Six quantum particles joined as a network of 9 bonds: bounds from springs

Six distinguishable particles of mass 1 move in the two-dimensional continuum at zero total momentum. They are bonded along 12, 13, 14, 15, 23, 24, 26, 34, 36, and H = Σpᵢ²/2mᵢ + Σ_bonds v(r), with ħ = 1. Bound the ground-state energy E for v = −1/√r and v = r³.

Bounds are rounded outwards (lower ones down, upper ones up), and the constants in their formulas in the safe direction. Percentages come from the printed numbers.

If the kinetic energy is at least Σap², with each p conjugate to its bond, then E is at least the sum of the lowest levels e(a) of ap² + v. The naive split divides each particle's 1/2m equally among its bonds. Any springs kr²/2 on the bonds give a split that wastes nothing: if their ground state has ⟨r²⟩ = D on a bond, then a = kD²/2 and p = Σₗ⟨rₗ·r⟩pₗ/⟨r²⟩ (optimized Hall–Post). In the tables D, a and e are rounded down in turn, and sums count each bond of a row. For k = 1 the normal modes' z = ω² solve (z − 5)(z⁴ − 13z³ + 57z² − 95z + 48) = 0, and are 0.893, 2.21, 4.53, 5, 5.37, so Σω = ΣD ≈ 9.113.
bonds | naive a | D | a
12, 13 | 1/8 + 1/8 = 1/4 | 0.938006 | 0.439927
14 | 1/8 + 1/6 = 7/24 | 0.975541 | 0.475840
15 | 1/8 + 1/2 = 5/8 | 1.305589 | 0.852281
23 | 1/8 + 1/8 = 1/4 | 0.894427 | 0.399999
24, 34 | 1/8 + 1/6 = 7/24 | 0.964091 | 0.464735
26, 36 | 1/8 + 1/4 = 3/8 | 1.066569 | 0.568784

For v = −1/√r, scaling gives e(a) ≥ −0.645655/a^(1/3). The best springs obey k ∝ 1/D^(5/4), solved by iteration (0.05 s) and rounded.
bond | naive e | e at k = 1 | tuned k | D | a | e
12 (×2) | −1.0250 | −0.8490 | 0.93 | 0.9928 | 0.4583 | −0.8375
14 | −0.9736 | −0.8271 | 0.88 | 1.0399 | 0.4758 | −0.8271
15 | −0.7552 | −0.6810 | 0.37 | 2.0751 | 0.7966 | −0.6965
23 | −1.0250 | −0.8763 | 1 | 0.9376 | 0.4395 | −0.8493
24 (×2) | −0.9736 | −0.8336 | 0.91 | 1.0134 | 0.4672 | −0.8321
26 (×2) | −0.8954 | −0.7793 | 0.71 | 1.2317 | 0.5385 | −0.7937
Summing over bonds gives E ≥ −8.5418 (naive), −7.3082 (k = 1) and −7.2995 (tuned k). Parabolas α + 0.195 kr²/2 that touch v lie above it, so envelope theory gives Σα + Σω ≤ −8.9004 + 8.0610 × √0.195, and E ≤ −5.3407. A Gaussian with variances sD has ⟨H⟩ ≤ 2.0153/s − 9.0009/s^(1/4), so E ≤ −7.0034 at s = 0.863. Write it as exp(−ρ²/4s). Any function of this hyperradius ρ sees at most −0.80612∇² − 15.488/√ρ in 10 dimensions, the operator that reproduces those terms, so E ≤ −7.0713. A sum of 50 Gaussians reaches −7.1711 (13 s).
Thus −7.2995 ≤ E ≤ −7.1711. Relative to the best upper bound, the three splits fall short by 19%, 1.9% and 1.8%, and the envelope misses by 26%. Tuning the springs closes 6% of the gap left at k = 1.

For v = r³, scaling gives e(a) ≥ 2.18746 a^(3/5). The best springs obey k ∝ √D, solved by iteration (0.05 s) and rounded.
bond | naive e | e at k = 1 | tuned k | D | a | e
12 (×2) | 0.952 | 1.33649 | 0.87 | 1.000673 | 0.435585 | 1.32856
14 | 1.044 | 1.40093 | 0.89 | 1.036346 | 0.477935 | 1.40462
15 | 1.649 | 1.98742 | 1 | 1.311672 | 0.860241 | 1.99853
23 | 0.952 | 1.26233 | 0.85 | 0.956729 | 0.389015 | 1.24142
24 (×2) | 1.044 | 1.38122 | 0.88 | 1.027885 | 0.464880 | 1.38148
26 (×2) | 1.214 | 1.55922 | 0.92 | 1.118562 | 0.575543 | 1.57031
Summing over bonds gives E ≥ 10.065 (naive), 13.20454 (k = 1) and 13.20527 (tuned k). Parabolas α + 2.69 kr²/2 that touch v lie below it, so envelope theory gives Σα + Σω ≥ −2.364 + 8.655 × √2.69, and E ≥ 11.831. A Gaussian with variances sD has ⟨H⟩ ≤ 2.1640/s + 37.394 s^(3/2), so E ≤ 13.261 at s = 0.272. Functions of its hyperradius see at most −0.86560∇² + 1.1022 ρ³ in 10 dimensions, so E ≤ 13.243. A sum of 50 Gaussians reaches 13.224 (3.1 s).
Thus 13.20527 ≤ E ≤ 13.224. Relative to the best upper bound, the three splits fall short by 24%, 0.15% and 0.14%, and the envelope misses by 11%. Tuning the springs closes 4% of the gap left at k = 1.